Sums of squares for the gap of a 6-state chain with a matrix-product ground state

On an infinite chain with the states |0⟩, |1⟩, |2⟩, |3⟩, |4⟩, |5⟩, Ω has amplitudes ⋯A(s₁)A(s₂)⋯, where
A(0) = [[0,0,0], [0,0,0], [0,1,0]]
A(1) = [[0,1,0], [0,0,0], [1,0,0]]
A(2) = [[0,0,0], [1,0,0], [0,0,0]]
A(3) = [[0,0,1], [1,0,0], [0,0,0]]
A(4) = [[0,0,0], [0,1,0], [0,0,1]]
A(5) = [[1,0,0], [0,0,0], [0,0,0]]
In H = Σhᵢ, each h projects 2 adjacent sites on the kernel of their density matrix in Ω. Bound the bulk gap Δ.

All bounds are rounded outwards (lower ones down, upper ones up). The percentage width comes from the printed bounds.

The entries of A(s₁)A(s₂) give the 2-site states that occur in Ω:
(1,1): |12⟩ + |13⟩ + |31⟩ + |55⟩
(1,2): |14⟩ + |30⟩ + |51⟩
(1,3): |34⟩ + |53⟩
(2,1): |25⟩ + |35⟩ + |42⟩ + |43⟩
(2,2): |21⟩ + |31⟩ + |44⟩
(2,3): |23⟩ + |33⟩
(3,1): |02⟩ + |03⟩ + |15⟩ + |41⟩
(3,2): |04⟩ + |11⟩ + |40⟩
(3,3): |13⟩ + |44⟩
They span 9 of 36 dimensions. Products of length 2 span all 3×3 matrices and 3 sites have exactly 9 zero-energy states. So on any longer stretch those differ only by their end indices, and Ω is the infinite chain's only one. The range of h, split into the parts P that it does not mix, is the orthogonal complement, spanned by these orthogonal vectors (squared norms in brackets):
P₁: φ₁ = |00⟩ (1); φ₂ = |01⟩ (1); φ₃ = |05⟩ (1); φ₄ = |10⟩ (1); φ₅ = |20⟩ (1); φ₆ = |22⟩ (1); φ₇ = |24⟩ (1); φ₈ = |32⟩ (1); φ₉ = |45⟩ (1); φ₁₀ = |50⟩ (1); φ₁₁ = |52⟩ (1); φ₁₂ = |54⟩ (1)
P₂: φ₁₃ = |02⟩ − |03⟩ (2); φ₁₄ = |15⟩ − |41⟩ (2); φ₁₅ = |02⟩ + |03⟩ − |15⟩ − |41⟩ (4)
P₃: φ₁₆ = |04⟩ − |11⟩ (2); φ₁₇ = |04⟩ + |11⟩ − 2|40⟩ (6)
P₄: φ₁₈ = |12⟩ − |55⟩ (2); φ₁₉ = |12⟩ − |13⟩ − |31⟩ + |44⟩ + |55⟩ (5); φ₂₀ = |12⟩ + 4|13⟩ + 10|21⟩ − 6|31⟩ − 4|44⟩ + |55⟩ (170)
P₅: φ₂₁ = |14⟩ − |30⟩ (2); φ₂₂ = |14⟩ + |30⟩ − 2|51⟩ (6)
P₆: φ₂₃ = |23⟩ − |33⟩ (2)
P₇: φ₂₄ = |25⟩ − |35⟩ (2); φ₂₅ = |42⟩ − |43⟩ (2); φ₂₆ = |25⟩ + |35⟩ − |42⟩ − |43⟩ (4)
P₈: φ₂₇ = |34⟩ − |53⟩ (2)

The transfer map E(X) = ΣA(s)XA(s)ᵀ is [[1,1,1], [2,1,0], [1,1,1]] on X₁₁,X₂₂,X₃₃, [[0,1], [1,0]] on X₁₂,X₃₁ (likewise transposed) and 1 on X₂₃ (likewise transposed). From (x + 1)²x²(x − 1)⁴(x − 3) = 0 its top eigenvalue is λ = 3, with left eigenvector L = diag(4, 3, 2) and right R = diag(1, 1, 1). The next in modulus is 1, so the correlation length is 0.910.

Upper bound. Superpose, with phases zˣ = e^(ikx), the states in which site x has B in place of A, where B(0) = 0, B(1) = 0, B(2) = 0, B(3) = e₁₂, B(4) = e₃₂, B(5) = 0 in matrix units eᵢⱼ. A term of H feels only the copies with B under it, and each φ with N ≠ 0 contributes:
φ | N = ⟨φ|BA + zAB⟩ | tr(N†LNR)/‖φ‖²
φ₈ | e₁₁ | 4
φ₁₉ | e₃₂ | 2/5
φ₂₀ | −4e₃₂ | 16/85
φ₂₃ | −e₁₁ | 2
φ₂₆ | −2e₃₁ | 2
φ₂₇ | e₁₂ | 2
The sum 180/17, over λ²tr(LR) = 81, is the energy per site: 20/153 at k = 0. Copies 0,1,2,3 sites apart overlap by 2/9, 2/27, 2/81, 2/243, and the Fourier sum of all overlaps is the squared norm per site, 4/9. So Δ ≤ 5/17. The single mode Σₓe^(ikx)(Oₓ − ⟨O⟩)Ω with O = |4⟩⟨0| and k = 0 gives 9/17. Optimizing B on 1, 2 sites (45, 270 parameters, 0.2 s) gives Δ ≤ 0.284, 0.247 at k = 0.

A short certificate, checked exactly, is M = 0.51{h₁,h₂} + 0.49{h₂,h₃} + {h₁,h₃} + ΣᵢΣ_P aᵢ(P) Pᵢ ≥ 0, where h = ΣP:
P | a₁, a₂, a₃ | 1 − Σa
P₁ | 0.35, 0.49, 0.1 | 0.06
P₂ | 0.15, 0.5, 0.29 | 0.06
P₃ | 0.1, 0.65, 0.19 | 0.06
P₄ | 0.16, 0.53, 0.25 | 0.06
P₅ | 0.37, 0.42, 0.15 | 0.06
P₆ | 0, 0.56, 0.38 | 0.06
P₇ | 0.26, 0.47, 0.21 | 0.06
P₈ | 0.15, 0.53, 0.26 | 0.06
The anticommutators have total weight 1 at each distance up to 2, as in H², and farther terms commute and have products ≥ 0. So the translates of M add up to at most H² − 0.06H, and Δ ≥ 0.06.

Lower bounds. Let εₘ be the least nonzero level of m consecutive terms with open ends. Terms more than 1 apart commute, so their products are ≥ 0, and ‖h‖ ≤ 1. Squaring the block and adding its translates, as Knabe did, then gives Δ ≥ (mεₘ − 1)/(m − 1), which no length below makes positive. More flexibly, a semidefinite program makes Σᵢⱼhᵢhⱼ/(m − |i − j|) − γΣhᵢ/m + Y⊗1 − 1⊗Y ≥ 0 on the block, where Y acts on the excited states of m − 1 terms, within each class of strings that they connect. Over all translates Y cancels and only distant products are missing, so H² ≥ γH and Δ ≥ γ.
m | largest matrix | εₘ ≥ | unknowns in Y | γ | seconds
2 | 23 | 0.1533 | 38 | fails (≈ −0.25) | 0.1
3 | 122 | 0.2321 | 1329 | 0.213 | 5

What mattered at m = 3. Each version of that inequality is limited by a worst block state (uncertified), whose products at distance 0, 1, … add up to about the best γ, in units of its energy. With Y = 0 it has 23, 53, 24% of its energy on successive terms, whereas Y forces equal shares.
version | % of its energy in the leading parts of h | products by distance | γ
Y = 0 | P₁: 36, P₆: 21, P₄: 17, P₇: 16, the rest: 10 | 1.000, −1.164, 0.067 | none
no products beyond distance 1 | P₁: 32, P₄: 25, P₇: 16, P₆: 14, the rest: 13 | 1.000, −1.057 | none
full | P₁: 35, P₇: 18, P₆: 18, P₈: 15, the rest: 14 | 1.000, −0.885, 0.099 | 0.213
The best trial state puts 36, 1, ≈0, 9, 1, 19, 18, 16% of its energy in P₁, P₂, P₃, P₄, P₅, P₆, P₇, P₈.

So 0.213 ≤ Δ ≤ 0.247, a width of 14% of the upper bound. A ring of 5 sites has gap 0.244 (uncertified).